A two-dimensional donor with Rashba coupling, in an in-plane Zeeman field

In effective atomic units, H = ½p² + 3(σ_xp_y − σ_yp_x) − ½σ_x − 1/r, with Pauli matrices σ. Enclose E, the lowest level with even parity under x → −x combined with σ_x, in the 2D continuum.

Bounds are rounded outwards (lower ones down, upper ones up). Gaps and percentages come from the printed numbers.

Without the attraction, H₀ has the lowest band ½p² − √((3p_y − 0.5)² + (3p_x)²). At its minimum the spin lies along the field, and the energy is E₀ = −3²/2 − 0.5 = −5. Below, a label (m, spin) stands for its normalized projection on the mirror sector, so that m = 0 with ↑ has the spinor (|↑⟩ + |↓⟩)/√2.

Absorbing the coupling into a matrix gauge field costs at most (9 + 9)/2, so the diamagnetic inequality gives E ≥ −2 − 9 − 0.5 = −11.5. Giving 0.195p² to the attraction puts its lowest level in this sector, n = 1/2, at −2/0.39. Then the band of H₀ − 0.195p² starts at −3²/1.22 − 0.5 = −961/122. Together, E ≥ −13.006. From above, the trial function e^(−λr) with n, m, spin = 1/2, 0, ↑ has ⟨H⟩ = 0.5λ² − 2λ − 0.5, and λ = 2 gives E ≤ −2.5.

To prove E ≥ ε, show that H − ε has no negative eigenvalue. For a share t of the kinetic energy, write H − ε = [t(p² + λ²)/2 − 1/r] + W. The bracket is diagonal in the Sturmians, which are Coulomb functions with the common exponent λ and ⟨1/r⟩ = 1. Its entries are tλn − 1, with n = radial nodes + |m| + ½, so only the first few are negative. If W ≥ 0, then W ≥ WP(PWP)⁻¹PW for any projector P (Aronszajn), and with P on a few Sturmians that leaves a finite matrix. For one function φ, with w = ⟨s, Wφ⟩ on each Sturmian s, the determinant changes sign, so that one negative eigenvalue is lifted, if ⟨φ, Wφ⟩ + Σw²/(tλn − 1) < 0. Sturmians left out of a table have w = 0.

Take t = 0.29, λ = 4.5 and ε = −9.8. Then the band of H₀ − 0.145p² starts at −3²/1.42 − 0.5 = −971/142. That is at least ε + tλ²/2 = −6.86375, so W ≥ 0. For the single Sturmian φ with n, m, spin = 1/2, 0, ↑,
  Wφ = [1.5975/r − 0.325 + 3(σ_xp_y − σ_yp_x) − ½σ_x]φ.
The table has each operator's element between s and φ at λ = 1. By scaling, w is their sum with the weights −0.325/4.5 ≈ −0.072222, 3 and −0.5/4.5 ≈ −0.11111, plus 1.5975 for s = φ.
s (n, m, spin) | overlap | σ_xp_y − σ_yp_x | σ_x | w | tλn − 1 | w²/(tλn − 1)
1/2, 0, ↑ | 1/2 | 0 | 1/2 | 1.506 | −0.3475 | −6.527
3/2, 0, ↑ | −1/2 | 0 | −1/2 | 0.09167 | 0.9575 | 0.0088
3/2, 1, ↓ | 0 | √2/2 | 0 | 2.121 | 0.9575 | 4.698
The last column and ⟨φ, Wφ⟩ = 1.506 add up to −0.31 < 0. That lifts the bracket's only negative entry, so E ≥ −9.8.

A mixture φ = Σ c·s does better, at t = 0.25, λ = 4 and ε = −8.69. Then the band of H₀ − 0.125p² starts at −3²/1.5 − 0.5 = −6.5. That covers ε + tλ²/2 = −6.69. With ⟨X⟩ for ⟨s, Xφ⟩ at λ = 4,
  w = ⟨s, Wφ⟩ = 3·n·c + 0.69⟨1⟩ + 3⟨σ_xp_y − σ_yp_x⟩ − 0.5⟨σ_x⟩.
s (n, m, spin) | c | ⟨1⟩ | ⟨σ_xp_y − σ_yp_x⟩ | ⟨σ_x⟩ | w | tλn − 1 | w²/(tλn − 1)
1/2, 0, ↑ | 15 | 1.875 | −4.243 | 1.875 | 10.13 | −0.5 | −205.2
3/2, 0, ↑ | 0 | −1.625 | 0 | −1.625 | −0.3088 | 0.5 | 0.19
3/2, 1, ↑ | 0 | 0 | 0 | −2.250 | 1.125 | 0.5 | 2.531
3/2, 1, ↓ | −6 | −2.25000 | 11.3137 | 0 | 5.389 | 0.5 | 58.08
5/2, 0, ↑ | −1 | −0.6250 | 4.243 | −0.6250 | 5.110 | 1.5 | 17.41
5/2, 1, ↑ | 0 | 0 | 0 | 1.299 | −0.6495 | 1.5 | 0.28
5/2, 1, ↓ | 0 | 1.299 | 0 | 0 | 0.8963 | 1.5 | 0.54
7/2, 0, ↑ | 0 | 0.3750 | 0 | 0.3750 | 0.07125 | 2.5 | 0.0020
7/2, 1, ↓ | 0 | 0 | −1.732 | 0 | −5.196 | 2.5 | 10.80
Here Σ cw = 114.5 and the last column sums to −115.4. Their total is negative, so E ≥ −8.69.

Now P takes all Sturmians with n ≤ N. The upper bound is Rayleigh–Ritz's in the same shells, with its own λ, and both are checked in interval arithmetic.
N | functions | λ | t | lower | upper | gap/binding | seconds, given λ
1/2 | 1 | 4.5 | 0.29 | −9.8 | −2.5 | 2.1 | 0.009
3/2 | 4 | 4 | 0.27 | −8.92 | −7.82 | 0.31 | 0.009
5/2 | 9 | 4 | 0.257 | −8.62 | −8.32 | 0.085 | 0.01
9/2 | 25 | 4 | 0.25 | −8.5178 | −8.5025 | 0.0044 | 0.01
13/2 | 49 | 4 | 0.25 | −8.51197 | −8.51123 | 2.1e-4 | 0.01
19/2 | 100 | 4 | 0.25 | −8.5116770 | −8.5116699 | 2.0e-6 | 0.02
27/2 | 196 | 4 | 0.25 | −8.511674176 | −8.511674161 | 4.3e-9 | 0.04
The binding energy obeys 3.511674161 ≤ E₀ − E ≤ 3.511674176, and relative gaps use its lower end. The earlier lower bounds fall short of the best upper one by 85% (diamagnetic inequality), 128% (shared kinetic energy), 37% (one-function projection) and 5.1% (mixture).

Perturbation theory from −2 adds −0.5 at first order, and −9 (|m| = 1) at second order. Its total, −11.50, is below the best lower bound by 85% of the binding energy.

Keeping only the lowest angular momenta, at N = 13/2 and the same λ, with t searched afresh:
max abs(m) | its weight in ψ at N = 27/2 (uncertified) | lower | upper
0 | 0.6116 | −9.7 | −2.4
1 | 0.3860 | −8.5179 | −8.499
2 | 0.0023 | −8.51198 | −8.51118
3 | 9.6e-6 | −8.51197 | −8.51123
4 | 3.6e-8 | −8.51197 | −8.51123

The best Ritz function's moments (uncertified), with the first trial's in brackets, are ⟨1/r⟩ ≈ 5.52 (4.00), ⟨r⟩ ≈ 0.336 (0.500), ⟨σ_xp_y − σ_yp_x⟩ ≈ −3.60 (0) and ⟨σ_x⟩ ≈ 0.688 (1.00).

Other levels, bounded the same way:
sector | level | lower | upper | level − E ≥ | ≤
odd mirror parity | 1 | −7.9137 | −7.9135 | 0.5979 | 0.5982

Varying the Zeeman field:
Zeeman field | E₀ | binding at least | at most
0 | −4.5 | 3.6871 | 3.6872
0.25 | −4.75 | 3.5941 | 3.5942
0.5 | −5 | 3.5116 | 3.5117
1 | −5.5 | 3.3715 | 3.3716
2 | −6.5 | 3.1611 | 3.1613